Pairing of 18 active spin-½ fermions in momentum shells of a periodic square: quasi-spin bounds

Above three frozen levels, the model keeps three levels at ε = 0, 1, 4 (in model units), with room for Ω = 4, 8, 4 time-reversed pairs. All 18 spin-½ fermions are paired (seniority 0). With p_j pairs in level j, and S₊ = Σ S_j₊ creating a pair in any state,
H = 2 p₂ + 8 p₃ − G S₊S₋, G = 0.6.
Bound the lowest energy E in this sector.

Bounds are rounded outwards (lower ones down, upper ones up), and the terms that go into them to the safe side. Gaps come from the printed numbers, unless stated otherwise.

The levels are quasi-spins 2, 4, 2, with S_j₊S_j₋ = p_j(Ω_j − p_j + 1). The Fermi sea p = (4, 5, 0) gives E ≤ 10 − 0.6·(4·1 + 5·4) = −4.4. The total quasi-spin is ≤ 8, so its Casimir gives S₊S₋ ≤ 9·8 = 72 and E ≥ 10 − 0.6·72 = −33.2. The state φ that attains 72 fills each level to 9/16, and has energy (9/16)·48 − 43.2 ≤ −16.20.

Pair vibrations (RPA). Close the lowest two levels, with twelve pairs and energy 16. Let b = S_j₋/√Ω_j above and S_j₊/√Ω_j below. Then b†b is at most the number of excitations and [b, b†] ≤ 1, so Bogoliubov's sum of squares for true bosons, if stable, still bounds H from below. Give the bosons the coupling 0.17, and bound the other 0.43 of G by the Casimir. The modes solve
4/z + 8/(z − 2) + 4/(8 − z) = 1/0.17.
At z = 4.061 the left side is at most 0.9850 + 3.8817 + 1.0155 < 1/0.17, so this chemical potential is stable, and the roots below that are ≤ 0.388 and 4.061. Their shifts from the closed levels give the zero-point energy, and the three missing pairs count at the chemical potential, so E ≥ 16 − 3·4.061 − (0.388 − 0) − (4.061 − 2) − 0.43·72 ≥ −29.60.

Schur complement. The state φ draws 9 of 16 places without replacement, so its energy variance is (9·7/15)·[288/16 − (48/16)²] ≤ 37.8. Orthogonal to φ the quasi-spin is ≤ 7, so S₊S₋ ≤ 8·7 and H ≥ 10 − 0.6·56 = −23.6. The lower root of (−16.2 − E)(−23.6 − E) = 37.8 gives E ≥ −27.08.

Two-level pieces. Write H as a sum of two pieces, each with one step of the spectrum and a share of G, so that E is at least the sum of their minima. With q pairs above level k, a piece is tridiagonal in q, for two quasi-spins that Perron–Frobenius makes maximal.
k | piece | quasi-spins | q | lowest ≥
1 | 2 q − 0.132 S₊S₋ | 2, 6 | 5 to 9 | 2.700
2 | 6 q − 0.468 S₊S₋ | 6, 2 | 0 to 4 | −24.004
Piece 1 has diagonal (4.192, 5.664, 7.664, 10.192, 13.248) and off-diagonal −0.132·(√168, √252, √240, 12). Shifted by −2.700, its pivots are 1.49, 1.00, 0.582, 0.308, 2.4 > 0.
Piece 2 has diagonal (−16.848, −14.592, −10.464, −4.464, 3.408) and off-diagonal −0.468·(12, √240, √252, √168). Shifted by 24.004, its pivots are 7.16, 5.00, 3.04, 1.36, 0.42 > 0.
Summing both, E ≥ −21.31.

Barta. No off-diagonal element of H is positive, so E is at least the least local energy Hψ/ψ of any ψ > 0. With the amplitude Π x_j^p_j on each placement of the 9 pairs, Hψ/ψ = Σ 2ε_j p_j − G[9 + (Σ p_j/x_j)(Σ (Ω_j − p_j) x_j)]. For x = 1, 0.847, 0.453, the five lowest of the 24 fillings p and the highest are
(4, 5, 0): 10 − 0.6·(9 + 9.904·4.353) ≥ −21.27
(4, 1, 4): 34 − 0.6·(9 + 14.011·5.929) ≥ −21.25
(0, 5, 4): 42 − 0.6·(9 + 14.734·6.541) ≥ −21.23
(3, 2, 4): 36 − 0.6·(9 + 14.192·6.082) ≥ −21.19
(1, 4, 4): 40 − 0.6·(9 + 14.553·6.388) ≥ −21.18
(0, 8, 1): 24 − 0.6·(9 + 11.653·5.359) ≥ −18.87
So E ≥ −21.27.

The projected BCS state (S₁₊ + 0.81 S₂₊ + 0.43 S₃₊)⁹|0⟩/9! has a squared norm of about 88.3, the t⁹ coefficient of (1 + t)⁴ (1 + 0.6561 t)⁸ (1 + 0.1849 t)⁴. It has ⟨p⟩ ≈ 2.87, 4.95, 1.18 and, from unrounded values, Σ 2ε_j⟨p_j⟩ ≤ 19.32729 and ⟨S₊S₋⟩ ≥ 65.7886, so E ≤ 19.32729 − 0.6·65.7886 ≤ −20.1458. Barta's least and greatest local energies Hψ/ψ for a converged ψ > 0 (24 components, 10 ms) give −20.1514 ≤ E ≤ −20.1513, with ⟨p⟩ ≈ 2.87, 4.96, 1.16. That upper bound is a gain of 15.7513 on the sea, of which this projected state misses 0.035%.

The column G = 0.6 gives the gap from each lower bound above to −20.1513, as a share of that gain. The other two use their own gains, and retuned, unrounded bounds.
method | G = 0.15 | G = 0.6 | G = 2.4 | time
Casimir | 485% | 83% | 16% | <1 ms
bosons | 195% | 60% | 13% | 40 ms
Schur | 472% | 44% | 0.65% | <1 ms
two-level pieces | 99% | 7.4% | 0.33% | 8 ms
Barta | 53% | 7.1% | 0.33% | 20 ms